Rydberg blockade on a 17-site patch of the kagome lattice, at detuning Δ = 2

17 atoms sit on a triangular grid of spacing 1 (dots are empty):
   .   .   1   .   .   .
 .   .   .   2   3   .   .
   .   4   .   5   .   .
 6   7   8   9  10  11  12
   .   .  13   .  14   .
 .   .  15  16   .   .   .
   .   .   .  17   .   .
A radius of 1.3 blockades 22 pairs: 1–2, 2–3, 2–5, 3–5, 4–7, 4–8, 5–9, 5–10, 6–7, 7–8, 8–9, 8–13, 9–10, 9–13, 10–11, 10–14, 11–12, 11–14, 13–15, 13–16, 15–16, 16–17. No such pair may be doubly excited. In units of half the Rabi frequency, H = −Σ σˣᵢ − Δk on the allowed configurations, where k counts excited atoms and Δ = 2. Bound the lowest energy E₀.

Bounds, including those on Hψ/ψ, ⟨k⟩ and the cliques' levels, are rounded outwards (lower ones down, upper ones up). Widths come from the printed bounds.

Keeping the blockade only inside the cliques {1}, {2,3,5}, {4,7,8}, {6}, {9}, {10,11,14}, {12}, {13,15,16}, {17} enlarges the space, which can only lower the energy. Each clique is then a superatom whose drive grows as √size, with lowest level −(2 + √(4 + 4×3))/2 = −3 and −(2 + √(4 + 4×1))/2 > −2.415, so E₀ ≥ −4×3 − 5×2.415 = −24.075.

Off-diagonal elements are ≤ 0, so E₀ ≥ min Hψ/ψ for any ψ > 0 (Barta). The N(k) configurations with k excitations leave at most F(k) atoms free to be excited. Take ψ = 1.43ᵏ. Then Hψ/ψ (last column) is lowest for an excited set that leaves the most free:
k | N | such a set | its free atoms | F | −k/1.43 − 2k − 1.43F ≥
0 | 1 | {} | {1…17} | 17 | −24.31
1 | 17 | {1} | {3…17} | 15 | −24.15
2 | 114 | {1,3} | {4,6…17} | 13 | −23.99
3 | 390 | {1,3,6} | {4,8…17} | 11 | −23.83
4 | 735 | {1,3,4,6} | {9…17} | 9 | −23.67
5 | 775 | {1,3,4,6,12} | {9,10,13…17} | 7 | −23.51
6 | 454 | {1,3,4,6,12,14} | {9,13,15,16,17} | 5 | −23.35
7 | 142 | {1,3,4,6,9,12,14} | {15,16,17} | 3 | −23.19
8 | 21 | {1,3,4,6,9,12,14,15} | {17} | 1 | −23.03
9 | 1 | {1,3,4,6,9,12,14,15,17} | {} | 0 | −24.3
So this ψ gives E₀ ≥ −24.31. From above, ψ = 3ᵏ weights the rows by N×9ᵏ, mostly k = 5 (2.0%), k = 6 (10.7%), k = 7 (30.0%), k = 8 (40.0%) and k = 9 (17.1%). The unrounded weights give ⟨k⟩ ≥ 7.587, so E₀ ≤ −(2 + 2/3)⟨k⟩ ≤ −20.23.

Now let ψ be any function of k. Barta gives E₀ ≥ −23.31 if every ratio r(k) = ψ(k+1)/ψ(k) has F(k)r(k) ≤ 23.31 − 2k − k/r(k−1). Rounding each down:
  r(0) = 23.31/17 → 1.371
  r(1) = (23.31 − 2 − 1/1.371)/15 → 1.372
  r(2) = (23.31 − 4 − 2/1.372)/13 → 1.373
  r(3) = (23.31 − 6 − 3/1.373)/11 → 1.375
  r(4) = (23.31 − 8 − 4/1.375)/9 → 1.377
  r(5) = (23.31 − 10 − 5/1.377)/7 → 1.382
  r(6) = (23.31 − 12 − 6/1.382)/5 → 1.393
  r(7) = (23.31 − 14 − 7/1.393)/3 → 1.428
  r(8) = (23.31 − 16 − 8/1.428)/1 → 1.707
and finally 23.31 − 18 − 9/1.707 ≈ 0.038 ≥ 0. This is a tridiagonal eigenproblem with squared off-diagonals (k+1)F(k) = 17, 30, 39, 44, 45, 42, 35, 24, 9. Rayleigh's upper bound replaces F(k) by its mean (k+1)N(k+1)/N(k), giving 17, 2²×114/17 ≈ 26.8, 3²×390/114 ≈ 30.8, 4²×735/390 ≈ 30.2, 5²×775/735 ≈ 26.4, 6²×454/775 ≈ 21.1, 7²×142/454 ≈ 15.3, 8²×21/142 ≈ 9.46, 9²×1/21 ≈ 3.86.

Or each excited atom brings its own factor:
atoms | neighbours | factor | true occupation ≈
1, 6, 12, 17 | 1: {2} | 2.13 | 0.85
3, 4, 14, 15 | 3: {2,5} | 2.04 | 0.84
2, 7, 11, 16 | 2: {1,3,5} | 0.34 | 0.003
5, 8, 10, 13 | 5: {2,3,9,10} | 0.57 | 0.005
9 | 9: {5,8,10,13} | 1.99 | 0.81
Of the 2650 configurations, none is worse than the first of these three:
  {1,3,4,6,10,12,13,17} excited, none free: −16 − 4/2.13 − 2/2.04 − 2/0.57 ≥ −22.368
  {1,3,6,8,10,12,16} excited, none free: −14 − 3/2.13 − 1/2.04 − 2/0.57 − 1/0.34 ≥ −22.349
  {1,3,4,6,9,12,14,15,17} excited, none free: −18 − 4/2.13 − 4/2.04 − 1/1.99 ≥ −22.342
So E₀ ≥ −22.368, against −24.31 with one factor.

Barta's and Rayleigh's bounds, each optimized separately, with parameters counted after symmetry and widths relative to the 3.799 that driving provably gains below −18:
  ψ(k), from the two tridiagonal eigenvalues (9 parameters): [−23.3051, −20.3193], 79%
  a factor per excited atom (5 parameters, 0.1 s): [−22.3372, −21.7947], 14%
  × a function of k (13 parameters, 0.1 s): [−22.0558, −21.7955], 6.9%
  × a factor per free atom (16 parameters, 0.3 s): [−21.8216, −21.7988], 0.60%
  × pair factors at distance 2 in the blockade graph (20 parameters, 0.2 s): [−21.8120, −21.7988], 0.35%
  eigenvector (all 2650 configurations): [−21.7991, −21.7990]

Eigenvectors also give E₀ ≥ −19.9406 at Δ = 1.75 and −23.7201 at 2.25. By concavity in Δ, the ground state's ⟨k⟩ lies between 4(21.799 − 19.9406) = 7.4336 and 4(23.7201 − 21.799) = 7.6844.